Weighted cluster bounds for the t–J–V model on the square lattice at n = 3/4

Spin-½ electrons move on an infinite two-dimensional lattice, and the operators c are projected so that no site is doubly occupied. The bond vectors, in the lattice basis, are (1,0), (0,1). Each site has four bonds.

  H = Σ_bonds [−t T_ij + V n_i n_j + J(S_i·S_j − (1/4) n_i n_j)],

with T_ij = Σ_σ (c†_iσ c_jσ + h.c.), n_i = n_i↑ + n_i↓ and S_i the spin at i. Here t = 1, V = 1 and J = 0.2. There are n = 3/4 electrons per site, and e is the ground-state energy per site. How well do clusters of 2 to 10 sites bound e from below?

Bounds are rounded outwards (lower ones down, upper ones up), and a tiny safety margin can shift even round values. Unless stated otherwise, gaps and percentages come from the printed numbers.

Single bonds. First write H as a sum of two-site operators h.
  2 per cell: h = −T_12 + 0.2 S_1·S_2 + 0.95 n_1 n_2. With N = 0 to 2 electrons the lowest levels are 0, −1 and 0.8.
A bond holds N = 3/2 on average, and the cheapest mixture has N = 1 and 2, with weights 1/2 and 1/2, so e ≥ 2 × [1/2 × (−1) + 1/2 × (0.8)] = −0.2000.

Upper bounds come from trial states. Uncorrelated sites, filled at random, have energy 1.06875. A Fermi sea with one fixed spin direction on each site (a net spin of 0.38 per site) gives e ≤ 0.4148. Separate strips holding 7/8 of the bonds, in matrix-product states of bond dimension 120, give e ≤ 0.3760. A gap is the distance from a lower bound to 0.3760, relative to the energy 1.06875 − 0.3760 ≈ 0.6928 gained over the uncorrelated sites.

Anderson's clusters. Averaging a ground state over the lattice's symmetries keeps its energy and gives equivalent terms equal means. So if a cluster operator h has the same total coefficient, for each type of term, as one cell of H − μ Σ n_i, then e − 0.75μ = ⟨h⟩, which is at least the lowest level λ of h over all sectors of particle number and Sᶻ. Each bound has its own best μ, and a cluster's means refer to a mixture of the lowest states of h with the right density. The table gives the lower bound on e when each total is shared equally, and when the shares are optimized. Sites are named by position, so 10 is the site at (1,0).
row | sites | shape | bonds | largest sector | equal weights | optimized | gap | seconds
(a) | 00 01 10 | path | 2 | 6 | −0.3773 | −0.1751 | 80% | <0.1
(b) | 00 01 10 11 | 4-ring | 4 | 12 | −0.0001 | −0.0001 | 54% | <0.1
(c) | 00 01 02 11 | star | 3 | 12 | −0.7020 | −0.1050 | 69% | <0.1
(d) | 00 01 02 10 11 | 4-ring, one dangling site | 5 | 30 | −0.1131 | 0.0765 | 43% | 0.1
(e) | 01 10 11 12 21 | star | 4 | 30 | −0.5952 | 0.0298 | 50% | <0.1
(f) | 00 01 02 10 11 12 | two 4-rings | 7 | 90 | 0.0406 | 0.1300 | 36% | 0.2
(g) | 01 02 10 11 12 21 | 4-ring, two dangling sites | 6 | 90 | −0.2937 | 0.1121 | 38% | 0.2
(h) | 00 01 02 10 11 12 21 | two 4-rings, one dangling site | 8 | 210 | −0.1210 | 0.1468 | 33% | 0.5
(i) | 00 01 02 10 11 12 20 21 | three 4-rings | 10 | 560 | −0.0058 | 0.1673 | 30% | 1
(j) | 01 02 10 11 12 13 21 22 | two 4-rings, two dangling sites | 9 | 560 | −0.2459 | 0.1594 | 31% | 0.8
(k) | 00 01 02 10 11 12 20 21 22 | four 4-rings | 12 | 1680 | 0.0875 | 0.1939 | 26% | 1
(l) | 01 02 03 10 11 12 13 21 22 | three 4-rings, one dangling site | 11 | 1680 | −0.0826 | 0.1824 | 28% | 8
(m) | 01 02 03 10 11 12 13 21 22 23 | four 4-rings, one dangling site | 13 | 4200 | −0.0031 | 0.2014 | 25% | 12
(n) | 01 02 10 11 12 13 20 21 22 31 | three 4-rings, two dangling sites | 12 | 4200 | −0.1537 | 0.1921 | 27% | 8
With equal weights (c), (d), (e), (g), (h), (i), (j), (l), (m) and (n) each lose to some smaller cluster. Optimized, (f) with 6 sites beats every equal-weight row.

Number the sites as listed, from 1. Row (a) has bonds 12 13. Its optimized weights, at μ = 7.5, round to
  h = −2(T_12 + T_13)/2 + 0.4(S_1·S_2 + S_1·S_3)/2 + 1.9(n_1 n_2 + n_1 n_3)/2 − 3.7 n_1 − 3.8(n_2 + n_3)/2.
With 0, 1, 2, … electrons the lowest levels are about 0.00, −4.48, −5.800, −5.800. The proved minimum gives e ≥ −5.8001 + 7.5 × 0.75 = −0.1751.

Row (d) has bonds 12 14 23 25 45. Its optimized weights, at μ = 5.47, round to
  h = −1.03(T_12 + T_25)/2 − 0.78(T_14 + T_45)/2 − 0.19 T_23 + 0.29(S_1·S_2 + S_2·S_5)/2 + 0.13(S_1·S_4 + S_4·S_5)/2 − 0.02 S_2·S_3 + 0.68(n_1 n_2 + n_2 n_5)/2 + 0.68(n_1 n_4 + n_4 n_5)/2 + 0.54 n_2 n_3 − 2.11(n_1 + n_5)/2 − 1.83 n_2 − 0.52 n_3 − 1.01 n_4.
The levels are about 0.00, −2.35, −3.75, −4.028, −4.027, −3.78. The proved minimum gives e ≥ −4.0282 + 5.47 × 0.75 = 0.0743. A separate certificate, not shown, has less rounded coefficients, and its own minimum over all particle numbers gives 0.0765.

Row (f) has bonds 12 14 23 25 36 45 56. Its optimized weights, at μ = 5.67, round to
  h = −1.13(T_12 + T_23 + T_45 + T_56)/4 − 0.44(T_14 + T_36)/2 − 0.43 T_25 + 0.23(S_1·S_2 + S_2·S_3 + S_4·S_5 + S_5·S_6)/4 + 0.09(S_1·S_4 + S_3·S_6)/2 + 0.08 S_2·S_5 + 1.1(n_1 n_2 + n_2 n_3 + n_4 n_5 + n_5 n_6)/4 + 0.32(n_1 n_4 + n_3 n_6)/2 + 0.48 n_2 n_5 − 2.65(n_1 + n_3 + n_4 + n_6)/4 − 3.02(n_2 + n_5)/2.
The levels are about 0.00, −2.07, −3.23, −3.85, −4.122, −4.124, −3.95. The proved minimum gives e ≥ −4.1242 + 5.67 × 0.75 = 0.1283. A separate certificate with less rounded coefficients gives 0.1300.

Row (k) has bonds 12 14 23 25 36 45 47 56 58 69 78 89. In its certificate, at μ = 5.4, h is the sum over rows of the coefficient times the average of the operators.
operators | equal share | mean at equal shares (uncertified) | optimized coefficient, rounded
T_ij, total −2:
  T_12, T_14, T_23, T_36, T_47, T_69, T_78, T_89 | 2/3 | 0.33 | −0.96
  T_25, T_45, T_56, T_58 | 1/3 | 0.49 | −1.04
S_i·S_j, total 0.4:
  S_1·S_2, S_1·S_4, S_2·S_3, S_3·S_6, S_4·S_7, S_6·S_9, S_7·S_8, S_8·S_9 | 2/3 | −0.21 | 0.14
  S_2·S_5, S_4·S_5, S_5·S_6, S_5·S_8 | 1/3 | −0.03 | 0.26
n_i n_j, total 1.9:
  n_1 n_2, n_1 n_4, n_2 n_3, n_3 n_6, n_4 n_7, n_6 n_9, n_7 n_8, n_8 n_9 | 2/3 | 0.57 | 0.82
  n_2 n_5, n_4 n_5, n_5 n_6, n_5 n_8 | 1/3 | 0.29 | 1.08
n_i, total −5.4:
  n_1, n_3, n_7, n_9 | 4/9 | 0.86 | −1.19
  n_2, n_4, n_6, n_8 | 4/9 | 0.70 | −2.68
  n_5 | 1/9 | 0.51 | −1.53
The levels are about 0.00, −1.78, −2.52, −3.02, −3.51, −3.71, −3.856, −3.856, −3.822, −3.65. The proved minimum gives e ≥ −3.8565 + 5.4 × 0.75 = 0.1935. A separate certificate with less rounded coefficients gives 0.1939. Equal weights let ⟨n_1⟩ exceed ⟨n_5⟩ by 0.35, and the optimum brings both to about 0.75.

Reweighting (k) gains 0.1064, or 37% of its gap at equal weights. By the unrounded bounds of separate runs, reweighting only n_i gives 67% of that gain, only n_i n_j gives 38%, only S_i·S_j gives 23% and only T_ij gives 19%. Reweighting all but n_i gives 68%, all but n_i n_j gives 99%, all but S_i·S_j gives 91% and all but T_ij gives 88%.

The gap 0.1821 of (k) splits among the terms of H by the difference of their uncertified means:
term | coefficient per site | mean in the bound | in the best trial state | part of the gap
T_ij | −2 | 0.3822 | 0.3018 | 0.1608
S_i·S_j | 0.4 | −0.0879 | −0.0766 | 0.0045
n_i n_j | 1.9 | 0.5229 | 0.5317 | 0.0167
These approximate parts add up to 0.1820.

Result: 0.2014 ≤ e ≤ 0.3760, a gap of 25%. The lower bound comes from row (m), by a separate certificate that is not shown. The best mean-field energy found, 0.4148, is too high by 0.0388 to 0.2134.